The magnetization curve of the spin-1 Heisenberg chain of linked triangles

Each cell n ∈ ℤ has spins aₙ, bₙ and cₙ of length 1 (ħ = 1), and

H = H₀ − h Sᶻ_total, with H₀ = Σₙ [aₙ·bₙ + bₙ·cₙ + aₙ·cₙ + cₙ·aₙ₊₁].

Bound M, the ground state's Sᶻ per cell, for h ≥ 0.

Bounds on energies, M and h are rounded outwards (lower ones down, upper ones up). Widths come from the printed bounds.

Let e(h) be the ground-state energy per cell. At h = 2.4, the translates of

K = a₂·b₂ + b₂·c₂ + a₂·c₂ + 0.5 c₁·a₂ + 0.5 c₂·a₃ − 2 aᶻ₂ − 0.4 aᶻ₃ − 2.4 bᶻ₂ − 0.25 cᶻ₁ − 2.15 cᶻ₂

add up to H. The lowest sectors of K begin at −5.143 for total Sᶻ = 0 (51 states), −5.689 for 1 (45), −5.7373 for 2 (30) and −5.544 for 3 (15). So e(2.4) ≥ −5.738.

Below, L ≤ e comes in the same way from clusters of up to seven spins, with optimized weights. These are separate certificates, which are not printed, and L(2.4) = −5.663 improves on the bound from K. A matrix-product state with ⟨H₀⟩ ≤ ε and magnetization m (both rounded safely) gives e ≤ U = ε − hm, rounded up. Reversing all spins shows that M ≥ 0 for h > 0. A ground state at h is a trial state at h′, so (h′ − h)M ≤ U(h) − L(h′), and the best h′ on each side gives the last column. A cluster certificate proves M = 3 for h > 5.001.

h | ε | m | U | L | proved M
0 | −3.7372 | 0 | −3.7372 | −3.813 | within ±0.31
0.4 | −3.6893 | 0.1689 | −3.7568 | −3.86 | 0 to 0.62
0.8 | −3.4857 | 0.5 | −3.8857 | −4.003 | 0.09 to 1.03
1.2 | −3.0194 | 1 | −4.2194 | −4.312 | 0.54 to 1.16
1.6 | −3.0194 | 1 | −4.6194 | −4.706 | 0.77 to 1.31
2 | −2.6896 | 1.1736 | −5.0368 | −5.146 | 0.90 to 1.51
2.4 | −2.193 | 1.4 | −5.553 | −5.663 | 1.05 to 1.72
2.8 | −1.6429 | 1.6115 | −6.1551 | −6.239 | 1.26 to 1.91
3.2 | −0.983 | 1.8313 | −6.8431 | −6.93 | 1.51 to 2.09
3.6 | −0.4077 | 2.0035 | −7.6203 | −7.679 | 1.72 to 2.30
4 | 0.5225 | 2.2497 | −8.4763 | −8.543 | 1.99 to 2.45
4.4 | 1.3673 | 2.4508 | −9.4162 | −9.455 | 2.18 to 2.67
4.8 | 2.469 | 2.6896 | −10.441 | −10.481 | 2.46 to 2.90
5.2 | 4 | 3 | −11.6 | −11.6 | 3

The trial states stay at m ≈ 1 (1/3 of saturation) from h = 1.2 to 1.6, but with U − L up to 0.0926 there, M is held only loosely. The trial state at h = 1.2 has, averaged over n, ⟨aᶻₙ⟩ = 0.689, ⟨bᶻₙ⟩ = 0.847, ⟨cᶻₙ⟩ = −0.536, ⟨aₙ·bₙ⟩ = 0.661, ⟨bₙ·cₙ⟩ = −1.255, ⟨aₙ·cₙ⟩ = −1.003 and ⟨cₙ·aₙ₊₁⟩ = −1.423.

At h = 1.6, the rows 0.8 and 2.4 give (−4.003 + 4.6194)/0.8 ≤ M ≤ (−4.6194 + 5.663)/0.8. That interval depends on the cluster (a run of sites in the order a₁, b₁, c₁, a₂, …) as follows. The row c₁…a₃ beats the −5.738 of K on the same cluster, because K has simple weights in place of the optimal ones.

best of up to three clusters of each length, by the sum of both L | L(0.8) | L(2.4) | M(1.6) | width, as a part of saturation | time
a₁…a₂ | −4.308 | −5.923 | 0.38 to 1.63 | 42% | 0.04 s
c₁…a₃ | −4.11 | −5.719 | 0.63 to 1.38 | 25% | 0.2 s
a₁…c₂ | −4.084 | −5.713 | 0.66 to 1.37 | 24% | 0.5 s
first table (up to 7 spins) | −4.003 | −5.663 | 0.77 to 1.31 | 18% | 1 s

The rounded table can't prove an exactly flat plateau, but it limits how wide one can be. A state of magnetization M has ⟨H₀⟩ ≥ L + hM for every row of the first table. To be a ground state it must lie at or below every trial energy, which is possible only between the fields listed here for chosen values of M.

M | ⟨H₀⟩ ≥ | lowest h | highest h
0 | −3.813 | 0 | (−3.4857 + 3.813)/0.5 ≤ 0.66
1 | −3.106 | (−3.106 + 3.4857)/(1 − 0.5) ≥ 0.75 | (−2.193 + 3.106)/(1.4 − 1) ≤ 2.29
2 | −0.479 | (−0.479 + 1.6429)/(2 − 1.6115) ≥ 2.99 | (0.5225 + 0.479)/(2.2497 − 2) ≤ 4.02